Order of two Bloch levels at k = (1, 0, 1/2) in a base-centred orthorhombic lattice with space group Cmme

A particle in the infinite continuum has H = −∇² + V, with

V = 2 C₁ + 2.5 C₂
C₁ = cos x sin y sin z
C₂ = cos 2x cos z

The coordinates are the phases bᵢ·r of the conventional cell's reciprocal basis, so ∇² = ∂x² + 1.5∂y² + 2∂z², with energies in units of ħ²b₁²/2m. Reciprocal vectors G = (h, j, l) have integer entries with h + j even, and |G|² = h² + 1.5j² + 2l².

At Bloch vector k = (1, 0, 1/2), sector A is even under (x, y, z) → (−x, y, z), and odd under (x + π, −y, z) and (x + π, y, −z). Sector B is even under (−x, y, z) and (x + π, y, −z), and odd under (x + π, −y, z). Bound their lowest levels, E_A and E_B, and Δ = E_B − E_A.

Bounds are rounded outwards (lower ones down, upper ones up). Percentages and bounds on Δ come from the printed numbers.

Term by term V ≥ −(2×1 + 2.5×1) = −4.5, and subdividing the cell proves V ≥ v = −3.21.

Sector A has symmetrized waves of kinetic energy 1.5, 2, 5.5, …, of which ten are needed.

function | kinetic energy t | mean square
f₁ = cos x cos(z/2) | 1.5 | 1/4
f₂ = sin y sin(z/2) | 2 | 1/4
f₃ = cos x cos(3z/2) | 5.5 | 1/4
f₄ = cos 2x sin y sin(z/2) | 6 | 1/8
f₅ = sin y sin(3z/2) | 6 | 1/4
f₆ = cos x cos 2y cos(z/2) | 7.5 | 1/8
f₇ = cos 3x cos(z/2) | 9.5 | 1/4
f₈ = cos 2x sin y sin(3z/2) | 10 | 1/8
f₉ = cos x cos 2y cos(3z/2) | 11.5 | 1/8
f₁₀ = cos 3x cos(3z/2) | 13.5 | 1/4

C₁f₁ = (1/4) f₂ + (1/4) f₄ + (1/4) f₅ + (1/4) f₈
C₂f₁ = (1/4) f₁ + (1/4) f₃ + (1/4) f₇ + (1/4) f₁₀
Vf₁ = 0.625 f₁ + 0.5 f₂ + 0.625 f₃ + 0.5 f₄ + 0.5 f₅ + 0.625 f₇ + 0.5 f₈ + 0.625 f₁₀
C₁f₂ = (1/4) f₁ − (1/4) f₃ − (1/4) f₆ + (1/4) f₉
C₂f₂ = −(1/2) f₄ + (1/2) f₈
Vf₂ = 0.5 f₁ − 0.5 f₃ − 1.25 f₄ − 0.5 f₆ + 1.25 f₈ + 0.5 f₉

So f₁ has energy θ = 1.5 + 0.625 = 2.125, and squared couplings (after normalization) w₂ = 0.5² = 0.25, w₃ = 0.625² = 0.390625, w₄ = 0.5²/2 = 0.125, w₅ = 0.5² = 0.25, w₇ = 0.625² = 0.390625, w₈ = 0.5²/2 = 0.125 and w₁₀ = 0.625² = 0.390625. Orthogonal to f₁ and f₂, H ≥ t + v ≥ 5.5 − 3.21 = 2.29. So E = 0.64 is a lower bound if the Schur complement of H − E on f₁ and f₂ is nonnegative. Each other function lowers that by at most the product of its couplings over t + v − E, which leaves 1/4 × [[a, b], [b, c]], with
a = 1.485 − 0.390625/1.65 − 0.375/2.15 − 0.390625/5.65 − 0.125/6.15 − 0.390625/9.65 ≥ 0.943
c = 1.36 − 0.25/1.65 − 0.78125/2.15 − 0.125/3.65 − 0.78125/6.15 − 0.125/7.65 ≥ 0.667
|b| = |0.5 + 0.3125/1.65 + 0.3125/2.15 − 0.3125/6.15| ≤ 0.784
As a > 0 and ac ≥ b², E_A ≥ 0.64. From above, f₁ + u f₂ has energy (2.125 + u + 2 u²)/(1 + u²), and u = −1.1 gives E_A ≤ 1.56.

Sector B starts at t = 1.5, 2, 5.5, …, of which ten are needed.

function | t | mean square
g₁ = cos x sin(z/2) | 1.5 | 1/4
g₂ = sin y cos(z/2) | 2 | 1/4
g₃ = cos x sin(3z/2) | 5.5 | 1/4
g₄ = cos 2x sin y cos(z/2) | 6 | 1/8
g₅ = sin y cos(3z/2) | 6 | 1/4
g₆ = cos x cos 2y sin(z/2) | 7.5 | 1/8
g₇ = cos 3x sin(z/2) | 9.5 | 1/4
g₈ = cos 2x sin y cos(3z/2) | 10 | 1/8
g₉ = cos x cos 2y sin(3z/2) | 11.5 | 1/8
g₁₀ = cos 3x sin(3z/2) | 13.5 | 1/4

C₁g₁ = (1/4) g₂ + (1/4) g₄ − (1/4) g₅ − (1/4) g₈
C₂g₁ = −(1/4) g₁ + (1/4) g₃ − (1/4) g₇ + (1/4) g₁₀
Vg₁ = −0.625 g₁ + 0.5 g₂ + 0.625 g₃ + 0.5 g₄ − 0.5 g₅ − 0.625 g₇ − 0.5 g₈ + 0.625 g₁₀
C₁g₂ = (1/4) g₁ + (1/4) g₃ − (1/4) g₆ − (1/4) g₉
C₂g₂ = (1/2) g₄ + (1/2) g₈
Vg₂ = 0.5 g₁ + 0.5 g₃ + 1.25 g₄ − 0.5 g₆ + 1.25 g₈ − 0.5 g₉

Here θ = 1.5 − 0.625 = 0.875, and w₂ = 0.5² = 0.25, w₃ = 0.625² = 0.390625, w₄ = 0.5²/2 = 0.125, w₅ = 0.5² = 0.25, w₇ = 0.625² = 0.390625, w₈ = 0.5²/2 = 0.125 and w₁₀ = 0.625² = 0.390625. Keeping g₁ and g₂, with E = 0.33 below 5.5 − 3.21:
a = 0.545 − 0.390625/1.96 − 0.375/2.46 − 0.390625/5.96 − 0.125/6.46 − 0.390625/9.96 ≥ 0.069
c = 1.67 − 0.25/1.96 − 0.78125/2.46 − 0.125/3.96 − 0.78125/6.46 − 0.125/7.96 ≥ 1.056
|b| = |0.5 − 0.3125/1.96 − 0.3125/2.46 + 0.3125/6.46| ≤ 0.262
As a > 0 and ac ≥ b², E_B ≥ 0.33. From above, g₁ + u g₂ has energy (0.875 + u + 2 u²)/(1 + u²), and u = −0.38 gives E_B ≤ 0.69.

So far −1.23 ≤ Δ ≤ 0.05, which leaves the order open. Now let P project on a sector's n functions of least kinetic energy, listed above or not. Ritz's upper bound ignores the rest. Schur's lower bound keeps the couplings to them, but lowers V to −3.21 among them. Aronszajn's lowers W = V + 3.21 ≥ 0 to WP(PWP)⁻¹PW, and also bounds the second level, which Temple's inequality needs.

sector | n | Ritz (upper) | Schur | Aronszajn | Temple | (upper − best lower)/splitting | time
A | 1 | 2.13 | −1.30 | −1.22 | no bound | 510% | 5 ms
A | 3 | 1.41 | 0.80 | 0.90 | −0.97 | 78% | 4 ms
A | 7 | 1.195 | 1.116 | 1.121 | 0.657 | 11% | 4 ms
A | 18 | 1.1412 | 1.1384 | 1.1385 | 1.1024 | 0.41% | 5 ms
A | 40 | 1.138873 | 1.138845 | 1.138846 | 1.138096 | 0.0041% | 5 ms
A | 89 | 1.13884783 | 1.13884781 | 1.13884781 | 1.13884746 | 3.0×10⁻⁶% | 11 ms
B | 1 | 0.88 | −1.35 | −1.24 | no bound | 323% | 3 ms
B | 3 | 0.65 | 0.38 | 0.41 | −1.13 | 37% | 2 ms
B | 7 | 0.553 | 0.452 | 0.459 | −0.096 | 14% | 3 ms
B | 18 | 0.48262 | 0.48170 | 0.48173 | 0.46746 | 0.14% | 3 ms
B | 40 | 0.481843 | 0.481818 | 0.481818 | 0.481197 | 0.0038% | 5 ms
B | 89 | 0.48182035 | 0.48182030 | 0.48182030 | 0.48181832 | 7.6×10⁻⁶% | 12 ms

Hence −0.65702753 ≤ Δ ≤ −0.65702746, and B is lower. Among all the levels at this k (uncertified), E_A is band 3 and E_B is band 1.

First-order perturbation theory gives Δ = −1.25. Second order gives 2.125 − 0.25/0.5 − 0.390625/4 − 0.375/4.5 − 0.390625/8 − 0.125/8.5 − 0.390625/12 ≈ 1.348 for A, which is provably too high, by about 32% of |Δ|. For B it gives 0.875 − 0.25/0.5 − 0.390625/4 − 0.375/4.5 − 0.390625/8 − 0.125/8.5 − 0.390625/12 ≈ 0.098, which is provably too low, by about 58% of |Δ|.

Against E_A ≈ 1.1388, at n = 7 the Ritz value, 1.1942, is 0.0554 too high and the Schur bound, 1.1161, is 0.0227 too low. The omitted part of the state has mean kinetic energy 12 and mean potential −0.5 (uncertified), where the bound assumes −3.21. Giving every omitted function the least of their kinetic energies, 10, makes the Schur bound 1.0906, which multiplies its error by 2.1. Using the floor −4.5 instead makes the Schur bound 1.0975, which multiplies its error by 1.8.